Diamagnetism and the Landau bound combined

(a) A particle in the plane has H = Π² + V, where Π = p − A and ħ = 2m = 1. The field curl A is B = 4r² + 2, and V = 3r⁴ + r². Enclose its lowest energy E₀ over all angular momenta.
(b) As in (a), with B = 4r² + 4.
(c) As in (a), with B = 4r² + 8.

Bounds are rounded outwards (lower ones down, upper ones up). Gaps and percentages come from the rounded numbers as printed.

(a) As [Π₁, Π₂] = iB, Π² − B is a square. By the diamagnetic inequality also Π² ≥ div W − W² for any radial field W, with div W = W′ + W/r. Mixing them in shares θ and 1 − θ gives H ≥ U = V + θB + (1 − θ)(div W − W²).

θ = 1 has U = 3r⁴ + 5r² + 2, and so E₀ ≥ 2.

θ = 0 with W = 3r²/4 + 7r/4 has
  U = 3r⁴ + r² + (−9r⁴/16 − 21r³/8 − 49r²/16 + 9r/4 + 7/2) = 39r⁴/16 − 21r³/8 − 33r²/16 + 9r/4 + 7/2
  U − 7/2 = 39r⁴/16 − 21r³/8 − 33r²/16 + 9r/4 = r(r − 1)²(39r/16 + 9/4) ≥ 0
so E₀ ≥ 7/2 = 3.5.

θ = 1/2 with W = r²/2 + 3r has
  U = 3r⁴ + r² + (1/2)(4r² + 2) + (1/2)(−r⁴/4 − 3r³ − 9r² + 3r/2 + 6) = 23r⁴/8 − 3r³/2 − 3r²/2 + 3r/4 + 4
  U − 283/72 = 23r⁴/8 − 3r³/2 − 3r²/2 + 3r/4 + 5/72 = (r − 2/3)²(23r²/8 + 7r/3 + 7/72) + (17/72)(r − 1/3)² ≥ 0
so E₀ ≥ 283/72 > 3.93.

Upper bound. Take A azimuthal, of size r³ + r. Radial states see the potential r⁶ + 5r⁴ + 2r². The state ψ = e^(−ar²/2) has ⟨rⁿ⁺²⟩/⟨rⁿ⟩ = (n + 2)/(2a), and kinetic energy a. So ⟨H⟩ = a + 6/a³ + 10/a² + 2/a, which has a minimum near a = 3.18, and a = 3 gives E₀ ≤ 3 + 2/9 + 10/9 + 2/3 = 5.

So 3.93 ≤ E₀ ≤ 5.00, a gap of 27% of ⟨Π²⟩ (4.00). Numerically (uncertified) E₀ ≈ 4.919. On the same scale the lower bounds 2.00, 3.50 and 3.93 miss it by 73%, 35% and 25%, and the upper by 2.0%.

(b) θ = 1 has U = 3r⁴ + 5r² + 4, and so E₀ ≥ 4.

θ = 0 with W = r²/3 + 2r has
  U = 3r⁴ + r² + (−r⁴/9 − 4r³/3 − 4r² + r + 4) = 26r⁴/9 − 4r³/3 − 3r² + r + 4
  U − 16/5 = 26r⁴/9 − 4r³/3 − 3r² + r + 4/5 = r(r − 5/6)²(26r/9 + 94/27) + (43/54)(r − 1)² + 85r/486 + 1/270 ≥ 0
so E₀ ≥ 16/5 = 3.2.

θ = 3/4 with W = r²/2 + 9r/2 has
  U = 3r⁴ + r² + (3/4)(4r² + 4) + (1/4)(−r⁴/4 − 9r³/2 − 81r²/4 + 3r/2 + 9) = 47r⁴/16 − 9r³/8 − 17r²/16 + 3r/8 + 21/4
  U − 41/8 = 47r⁴/16 − 9r³/8 − 17r²/16 + 3r/8 + 1/8 = r(r − 1/2)²(47r/16 + 29/16) + (1/64)(r − 5/2)² + 7/256 ≥ 0
so E₀ ≥ 41/8 > 5.12.

Upper bound. Take A azimuthal, of size r³ + 2r. Radial states see the potential r⁶ + 7r⁴ + 5r². The state ψ = e^(−ar²/2) has ⟨rⁿ⁺²⟩/⟨rⁿ⟩ = (n + 2)/(2a), and kinetic energy a. So ⟨H⟩ = a + 6/a³ + 14/a² + 5/a, which has a minimum near a = 3.72, and a = 4 gives E₀ ≤ 4 + 3/32 + 7/8 + 5/4 = 199/32 < 6.22.

So 5.12 ≤ E₀ ≤ 6.22, a gap of 20% of ⟨Π²⟩ (5.45). Numerically (uncertified) E₀ ≈ 6.146. On the same scale the lower bounds 4.00, 3.20 and 5.12 miss it by 39%, 54% and 19%, and the upper by 1.4%.

(c) θ = 1 has U = 3r⁴ + 5r² + 8, and so E₀ ≥ 8.

θ = 0 with W = 2r has
  U = 3r⁴ + r² + (4 − 4r²) = 3r⁴ − 3r² + 4
  U − 13/4 = 3r⁴ − 3r² + 3/4 = 3(r² − 1/2)² ≥ 0
so E₀ ≥ 13/4 = 3.25.

θ = 9/10 with W = r² + 7r has
  U = 3r⁴ + r² + (9/10)(4r² + 8) + (1/10)(−r⁴ − 14r³ − 49r² + 3r + 14) = 29r⁴/10 − 7r³/5 − 3r²/10 + 3r/10 + 43/5
  U − 43/5 = 29r⁴/10 − 7r³/5 − 3r²/10 + 3r/10 = r(r − 1/2)²(29r/10 + 6/5) + 3r³/10 + 7r²/40 ≥ 0
so E₀ ≥ 43/5 = 8.6.

Upper bound. Take A azimuthal, of size r³ + 4r. Radial states see the potential r⁶ + 11r⁴ + 17r². The state ψ = e^(−ar²/2) has ⟨rⁿ⁺²⟩/⟨rⁿ⟩ = (n + 2)/(2a), and kinetic energy a. So ⟨H⟩ = a + 6/a³ + 22/a² + 17/a, which has a minimum near a = 5.13, and a = 5 gives E₀ ≤ 5 + 6/125 + 22/25 + 17/5 = 1166/125 < 9.33.

So 8.60 ≤ E₀ ≤ 9.33, a gap of 8.2% of ⟨Π²⟩ (8.89). Numerically (uncertified) E₀ ≈ 9.305. On the same scale the lower bounds 8.00, 3.25 and 8.60 miss it by 15%, 68% and 7.9%, and the upper by 0.28%.